A spin glass with unequal bonds on the triangular lattice, repeating every 20 sites

The infinite triangular lattice consists of the integer points (x, y), with metric R² = x² + xy + y². Spins σ = ±1 have H = −Σ J σσ′, with bonds on the pairs at R² = 1. The couplings have periods (5,0) and (0,4). Counting x from 0 along each row, the rows y = 0 to 3 of a cell are abcde, fghij, klmno, pqrst. Two letters name a bond, which may cross into the next cell. Unless listed, J = 1.

Sample 1: J = −1 on aj, bf, cg, fk, in, jn, lp, qr, st; J = −2 on kl, lm, no; J = 2 on ab, cs, hm, im, rs; J = −3 on af, gl; J = 3 on ae, bq, cd, ch, de, ds, gk, jo, ko, kp, kt, lq, mr.
Sample 2: J = −1 on aj, bc, de, hl, lp, no, nr, os; J = −2 on bf, bg, bq, cr, jn, lq; J = 2 on ap, cd, ei, gl, hm, in, jo, kt, mq, mr, ns, pt, rs, st; J = −3 on dt, kp; J = 3 on ab, ae, dh, di, fg, hi, ij, lm.
Sample 3: J = −1 on aq, bg, ch, cs, fg, fk, gl, kp, lp, mq, mr, ns, st; J = −2 on gk, hm, ij, im, jo; J = 2 on bf, cg, ej, jn, kl, lm, no, os, rs; J = −3 on ei, nr, pt; J = 3 on aj, cr, ep, fj, fo, hl, kt, pq.
Sample 4: J = −1 on bq, de, dh, gk, mn, mq, no, os, ot, pt, qr, st; J = −2 on fo; J = 2 on ab, af, cs, ds, ij, kp, kt, lm, lp; J = −3 on et, mr; J = 3 on bc, cd, di, dt, ei, in, kl, lq.

Bound each sample's ground-state energy per cell, E₀, over all configurations of the infinite lattice.

Per cell, E = −S + 2W, where S is the sum of the strengths |J|, and W is that sum over the broken (positive) terms. A loop with a negative product of J is frustrated: it must break a bond. If such loops are weighted so that those through each term add to at most its strength, their total weight is at most W. Those tried here repeat no letter, and loops must close in the infinite lattice.

Sample 1 has S = 98. Its shortest candidates have 3 terms (aej, bcg, bfg, bqr, cgh, dst, fgk, fko, ghl, hlm, imn, lmq, lpq, mqr, nos, ost), and the best weights give W ≥ 11. Breaking aj, br, cg, dt, fg, fo, hl, in, lp, mq, os in every cell would pay for these, but gives aejf no break. Allowing up to 4, 5 terms (40, 100 candidates) gives 13, 14.
The certificate puts weight 1 on aej, bqr, bfg, cgh, fko, hlm, imn, lmq, aplq, dets, klqp, nosr, aeijf, dsnot. So E₀ ≥ −98 + 2·14 = −70.
Setting σ = +1 only on f, l, n breaks aj, cg, fg, fj, fo, hl, lq, mn, nr, ns, qr, st, so W = 14 and E₀ = −70. The shortest loops proved 79% of W.

Sample 2 has S = 100. Its shortest candidates have 3 terms (abf, abq, aej, afj, bqr, crs, dei, dst, ghl, hlm, ijn, kpt, lmq, mnr, nrs, ost), and the best weights give W ≥ 16. Breaking af, aj, aq, br, cs, de, ds, hl, in, kt, lq, nr, os in every cell would pay for these, but gives abqp no break. Allowing up to 4, 5, 6 terms (46, 104, 256 candidates) gives 37/2, 37/2, 19.
The certificate puts weight 2 on kpt, lmq; 1 on abq, abf, aej, crs, dst, dei, ghl, ijn, nrs, ost, bcrq, diet, ijon, ijnm, abrmlp. So E₀ ≥ −100 + 2·19 = −62.
Setting σ = +1 only on b, p, q, and reversing all spins with each step of (0,4), breaks ab, aj, cs, de, ds, et, hl, jn, mq, no, nr, os, pt, qr, so W = 19 and E₀ = −62. The shortest loops proved 84% of W.

Sample 3 has S = 96. Its shortest candidates have 3 terms (abq, apq, bcg, cdh, cds, cgh, crs, dei, dst, ept, fgk, fjo, fko, ghl, hlm, ijn, imn, jno, lmq, lpq, nos, ost), and the best weights give W ≥ 16. Breaking aq, bc, ch, cs, de, et, fk, gl, in, jo, lm, lp, ns, st in every cell would pay for these, but gives bgcr no break. Allowing up to 4 terms (50 candidates) gives 18.
The certificate puts weight 2 on fjo, hlm; 1 on apq, crs, cdh, dst, dei, ept, fko, ghl, ijn, lpq, nos, bgcr, bcgf, nosr. So E₀ ≥ −96 + 2·18 = −60.
Setting σ = +1 only on d, g, h, i, p, q, r, s, and reversing all spins with each step of (0,4), breaks aq, cd, cg, cs, de, ds, et, fk, hl, in, jo, lq, os, so W = 18 and E₀ = −60. The shortest loops proved 89% of W.

Sample 4 has S = 90. Its shortest candidates have 3 terms (abq, cdh, dei, dhi, dst, fgk, fjo, fko, gkl, imn, jno, kot, kpt, lmq, mqr, ost), and the best weights give W ≥ 10. Breaking aq, de, dh, gk, im, jo, ko, mq, pt, st in every cell would pay for these, but gives abqp no break. Allowing up to 4 terms (42 candidates) gives 15.
The certificate puts weight 2 on diet; 1 on cdh, dei, fko, fjo, gkl, kpt, lmq, ost, abqp, abrq, epkt, hinm, imrn. So E₀ ≥ −90 + 2·15 = −60.
Setting σ = −1 only on e, i, j, n, r, s, t, and reversing all spins with each step of (5,0) or (0,4), breaks ap, aq, dh, di, ep, gk, hi, im, jo, ko, mq, pt, st, so W = 15 and E₀ = −60. The shortest loops proved 67% of W.

All this took 3 s.